Forces and potentials from energy bounds for ¹A₁, ³A₁ and ³B₂ in LiH₃⁴⁺ (75° rhombus, R = 1.5 bohr)

Two electrons move in the continuum around fixed nuclei: Li, H(1), H(2) and H(3) go round a rhombus of side R, whose angle at Li is 75°, where R = 1.5. In atomic units Ĥ = h₁ + h₂ + 1/r₁₂, with h = −∇²/2 − 3/r_Li − 1/r_H(1) − 1/r_H(2) − 1/r_H(3). Energies omit the nuclear repulsion, 2·1/1.5 + 2·3/1.5 + 1/1.826 + 3/2.38 ≈ 7.141. The point group is C2v, with Li at (0, 0, 0.79), H(1) at (0, 0.91, −0.40), H(2) at (0, 0, −1.59) and H(3) at (0, −0.91, −0.40). In each of the sectors ¹A₁ (totally symmetric), ³A₁ and ³B₂ (transforming like y), the levels are E₀ ≤ E₁ ≤ …, with each multiplet counted once. What does an enclosure of E₀ prove about the exact state?

Bounds are rounded outwards (lower ones and ρ down, upper ones up), and the factor 2λ + 2c − s is rounded up. Relative widths come from the printed numbers.

Certified lower bounds on the levels of h include −6.281 (1a₁), −3.648 (2a₁), −3.077 (1b₂), −2.384 (3a₁), −2.305 (4a₁), −2.026 (2b₂) and −1.530 (3b₂). Their sums bound the levels of Ĥ, as the repulsion is positive. Bazley's projection, 1/r₁₂ ≥ (Q r₁₂ Q)⁻¹ with Q spanned by the pairs of 19 orbitals, restores part of it:

sector | some low configurations without repulsion | Bazley's E₀ ≥ | Bazley's E₁ ≥
¹A₁ | (1a₁)² −12.562, 1a₁ 2a₁ −9.929, 1a₁ 3a₁ −8.665 | −11.022 | −9.202
³A₁ | 1a₁ 2a₁ −9.929, 1a₁ 3a₁ −8.665, 1a₁ 4a₁ −8.586 | −9.299 | −8.156
³B₂ | 1a₁ 1b₂ −9.358, 1a₁ 2b₂ −8.307, 1a₁ 3b₂ −7.811 | −8.694 | −7.739

A normalized ψ of K correlated Gaussians has λ = ⟨Ĥ⟩ and r = (Ĥ − λ)ψ. Even with half its kinetic energy, h is certified to stay above −11.9. So with T the electrons' kinetic energy and any s > 0, Ĥ + c ≥ (T + s)/2 for c = 23.8 + s/2. Given ρ ≤ E₁ and μ ≥ ⟨r|(Ĥ + c)⁻¹|r⟩, the weighted Temple inequality bounds λ − E₀ by ε = μ(ρ + c)/(ρ − λ). Where Bazley's bound on E₀ is closer, ε is the distance to that. The part χ of ψ orthogonal to the exact state lies above ρ and has ⟨χ|Ĥ − E₀|χ⟩ ≤ ε, so ‖χ‖² ≤ b = ε/(ρ − λ) and ⟨χ|T|χ⟩ ≤ τ = 2ε + (2λ + 2c − s)b. By hydrogen's inequality ⟨χ|1/r|χ⟩ ≤ ‖χ‖‖∇χ‖, its 1/r₁₂ is at most √(bτ), and its Σ1/r over both electrons twice that. For an operator A ≥ 0, √⟨A⟩ obeys the triangle inequality, so the exact mean lies between the two values (√⟨ψ|A|ψ⟩ ± √⟨χ|A|χ⟩)², once the larger is divided by 1 − b. Each step is rounded outwards, with μ covering the rounding of λ, and each ± has one more unit in its last digit for the rounding of the root before it.

¹A₁ has ρ = −9.202, s = 5 and c = 26.3. Some smaller bases give:

K | λ | μ | ε | b | τ | √(T in ψ) ± √τ | exact T
32 | −10.87093 | 0.000847 | 0.00868 | 0.00521 | 0.153 | 2.661 ± 0.393 | [5.1, 9.4]
64 | −10.871263 | 8.72×10⁻⁵ | 0.000894 | 0.000536 | 0.0157 | 2.661 ± 0.127 | [6.4, 7.8]
128 | −10.8712945 | 7.36×10⁻⁶ | 0.0000754 | 4.52×10⁻⁵ | 0.00132 | 2.6609 ± 0.0365 | [6.88, 7.28]

At K = 256 (82 s), λ = −10.8712969 and μ = 1.17×10⁻⁶. Rounding up, ε = 0.0000120, b = 0.0000120/1.6692969 = 7.19×10⁻⁶, τ = 2·0.0000120 + 25.86·7.19×10⁻⁶ = 0.000210 and √(bτ) = 3.89×10⁻⁵.

A | mean in ψ | its root ± √(bound in χ) | exact mean | relative width
T | 7.08030 | 2.6609 ± 0.0146 | [7.00, 7.16] | 2.3%
1/r₁₂ | 1.519760 | 1.23279 ± 0.00625 | [1.504, 1.536] | 2.1%
Σ1/r_Li | 5.253484 | 2.29205 ± 0.00884 | [5.213, 5.295] | 1.6%
Σ1/r_H(1) | 1.413196 | 1.18878 ± 0.00884 | [1.392, 1.435] | 3.0%
Σ1/r_H(2) | 0.884515 | 0.94049 ± 0.00884 | [0.867, 0.902] | 4.0%

³A₁ has ρ = −8.156, s = 5 and c = 26.3. Some smaller bases give:

K | λ | μ | ε | b | τ | √(T in ψ) ± √τ | exact T
32 | −9.2814 | 0.00272 | 0.0176 | 0.0157 | 0.492 | 2.420 ± 0.703 | [2.9, 10.0]
64 | −9.28252 | 0.000356 | 0.00574 | 0.00510 | 0.160 | 2.420 ± 0.401 | [4.0, 8.0]
128 | −9.282657 | 3.63×10⁻⁵ | 0.000585 | 0.000520 | 0.0163 | 2.420 ± 0.129 | [5.2, 6.6]

At K = 256 (80 s), λ = −9.2826697 and μ = 5.76×10⁻⁶. Rounding up, ε = 0.0000928, b = 0.0000928/1.1266697 = 8.24×10⁻⁵, τ = 2·0.0000928 + 29.04·8.24×10⁻⁵ = 0.00258 and √(bτ) = 0.000462.

A | mean in ψ | its root ± √(bound in χ) | exact mean | relative width
T | 5.85856 | 2.4204 ± 0.0509 | [5.61, 6.11] | 8.5%
1/r₁₂ | 0.61305 | 0.7830 ± 0.0216 | [0.579, 0.648] | 11%
Σ1/r_Li | 3.69812 | 1.9230 ± 0.0305 | [3.58, 3.82] | 6.5%
Σ1/r_H(1) | 1.64416 | 1.2822 ± 0.0305 | [1.56, 1.73] | 10%
Σ1/r_H(2) | 1.37160 | 1.1712 ± 0.0305 | [1.30, 1.45] | 11%

³B₂ has ρ = −7.739, s = 5 and c = 26.3. Some smaller bases give:

K | λ | μ | ε | b | τ | √(T in ψ) ± √τ | exact T
32 | −8.6762 | 0.00187 | 0.0178 | 0.0190 | 0.611 | 2.416 ± 0.783 | [2.6, 10.5]
64 | −8.67699 | 0.000239 | 0.00473 | 0.00505 | 0.163 | 2.416 ± 0.405 | [4.0, 8.0]
128 | −8.677078 | 3.27×10⁻⁵ | 0.000648 | 0.000691 | 0.0222 | 2.416 ± 0.150 | [5.1, 6.6]

At K = 256 (66 s), λ = −8.677089 and μ = 6.08×10⁻⁶. Rounding up, ε = 0.000121, b = 0.000121/0.938089 = 0.000129, τ = 2·0.000121 + 30.25·0.000129 = 0.00415 and √(bτ) = 0.000732.

A | mean in ψ | its root ± √(bound in χ) | exact mean | relative width
T | 5.83818 | 2.4162 ± 0.0646 | [5.53, 6.16] | 11%
1/r₁₂ | 0.64279 | 0.8017 ± 0.0272 | [0.599, 0.688] | 14%
Σ1/r_Li | 3.62479 | 1.9039 ± 0.0384 | [3.48, 3.78] | 8.3%
Σ1/r_H(1) | 1.64907 | 1.2842 ± 0.0384 | [1.55, 1.75] | 12%
Σ1/r_H(2) | 0.98554 | 0.9927 ± 0.0384 | [0.91, 1.07] | 16%

The total energy E is E₀ ∈ [λ − ε, λ] plus the centres' own [7.1413, 7.1414]. The virial theorem gives the force on a uniform stretch, −R dE/dR = E + ⟨T⟩:

state | E | E + ⟨T⟩ | dE/dR | the frame tends to
¹A₁ | [−3.7301, −3.7298] | [3.2699, 3.4302] | [−2.29, −2.17] | expand
³A₁ | [−2.1415, −2.1412] | [3.4685, 3.9688] | [−2.65, −2.31] | expand
³B₂ | [−1.5360, −1.5356] | [3.9940, 4.6244] | [−3.09, −2.66] | expand

The exact means are ordered (with overlapping ones in braces) as follows.
T: {³B₂, ³A₁} < ¹A₁
1/r₁₂: {³A₁, ³B₂} < ¹A₁
Σ1/r_Li: {³B₂, ³A₁} < ¹A₁
Σ1/r_H(1): ¹A₁ < {³B₂, ³A₁}
Σ1/r_H(2): ¹A₁ < ³B₂ < ³A₁